Bounds on the magnetization of the infinite-U Hubbard model on a chain with four-rings, hexagons and six sites per cell at n = 5/6

Spin-½ electrons move on an infinite one-dimensional lattice with sites A, B, C, D, E and F in each cell, and the operators c are projected so that no site is doubly occupied. Each cell's bonds, with the far end's cell offset in brackets, are of four types:
  α: A–C, A–F, C–E, E–F
  β: B–D
  γ: C–D, D–F, B–A(1), B–E(1)
  δ: D–B(1)
Coordination numbers are 3 for A, C, E and F, and 4 for B and D.

  H = −Σ_bonds t T_ij,

with T_ij = Σ_σ (c†_iσ c_jσ + h.c.) and n_i = n_i↑ + n_i↓. Here t = 1. There are n = 5/6 electrons per site, or 5 per cell. Let m be twice the total Sᶻ per site, and e(m) the lowest energy per site at that m. How large can m be in a ground state, with and without a field term −b m?

Bounds are rounded outwards (lower ones down, upper ones up), the lines' intercepts down and trial values Φ up. Percentages come from the printed numbers.

Lower bounds come from Anderson's argument. In a symmetry-averaged state equivalent terms have equal means, so one cell of H − μ Σ n_i − 2bSᶻ has the same mean as any cluster operator h with the same total coefficient for each type of term. That mean is at least the lowest level of h over all particle numbers. The equivalent sites are A ~ C ~ E ~ F and B ~ D. The coefficients are optimized on the sites B0 D0 A1 B1 C1, and then on D0 B1 D1 A2 B2 C2 D2 E2 F2 B3, there with T_ij and S_i·S_j allowed on further pairs (S_i the spin at i), in 12 s a point. Sites are named by position, so B1 is site B of cell 1. Upper bounds are from matrix-product states of bond dimension up to 56. The gap between the two is given relative to the energy 0.4830 that the lowest trial state gains over uncorrelated sites, filled at random. These have energy 0.

At m = 13/18, with sites numbered from 1 as listed, the coefficients on five sites, at μ = 3.41 and b = 0, round to
  h = −4 T_35 − T_12 − 4 T_13 − T_24 − 9.65 n_3 − 3.99 n_5 − 3.82 n_1 − 2 n_2 − n_4.
With 0, 1, 2, … electrons the lowest levels are about 0.00, −13.13, −17.31, −19.81, −20.464, −20.460. The proved minimum gives e ≥ [−20.4643 + 3.41 × 5]/6 ≥ −0.5691.

The table's other lower bounds, including all those on 10 sites, come from separate certificates that are not shown. Unless stated otherwise, what follows uses the better lower bound in each row. Full polarization is m = 5/6. Each certificate holds at every m, as a line of slope b below e(m).
m | lower bound, 5 sites | lower bound, 10 sites | upper bound | gap | the better bound's line
0 | −0.5691 | −0.5088 | −0.4829 | 5.4% | −0.5088
1/6 | −0.5691 | −0.5091 | −0.4830 | 5.4% | −0.5091
1/3 | −0.5691 | −0.5085 | −0.4830 | 5.3% | −0.5099 + 0.004m
1/2 | −0.5691 | −0.5075 | −0.4827 | 5.1% | −0.512 + 0.009m
2/3 | −0.5691 | −0.5047 | −0.4825 | 4.6% | −0.5214 + 0.025m
13/18 | −0.5691 | −0.5029 | −0.4824 | 4.2% | −0.5333 + 0.042m
5/6 | −0.5691 | −0.4918 | −0.4822 | 2.0% | –
At full polarization any large enough b will do, so no line is listed.

Without a field, no line may lie above a trial energy at the ground state's m. Here the state with m = 1/6 reaches −0.4830, and the table's lines give no useful limit on m. By convexity and spin reversal e(0) is the minimum, so full polarization costs at most −0.4822 + 0.5088 = 0.0266 per site. These bounds do not show that it costs anything.

In a field, m minimizes e − bm. A line a + sm and a trial value Φ of e − bm then require a + (s − b)m ≤ Φ.
  At b = 0.04 the state with m = 5/6 reaches −0.5155, so m ≥ (−0.5155 + 0.5088)/(0 − 0.04) ≥ 0.16.
  At b = 0.02 the table's lines give no useful limit on m.

Convexity also brackets the field that holds a given m between chords (lower limits under 0.01 are left out):
  m = 1/6: b ≤ (−0.4822 + 0.5091)/(2/3) ≤ 0.05
  m = 1/3: b ≤ (−0.4822 + 0.5085)/0.5 ≤ 0.06
  m = 1/2: b ≤ (−0.4822 + 0.5075)/(1/3) ≤ 0.08
  m = 2/3: b ≤ (−0.4822 + 0.5047)/(1/6) ≤ 0.14
  m = 13/18: b ≤ (−0.4822 + 0.5029)/(1/9) ≤ 0.19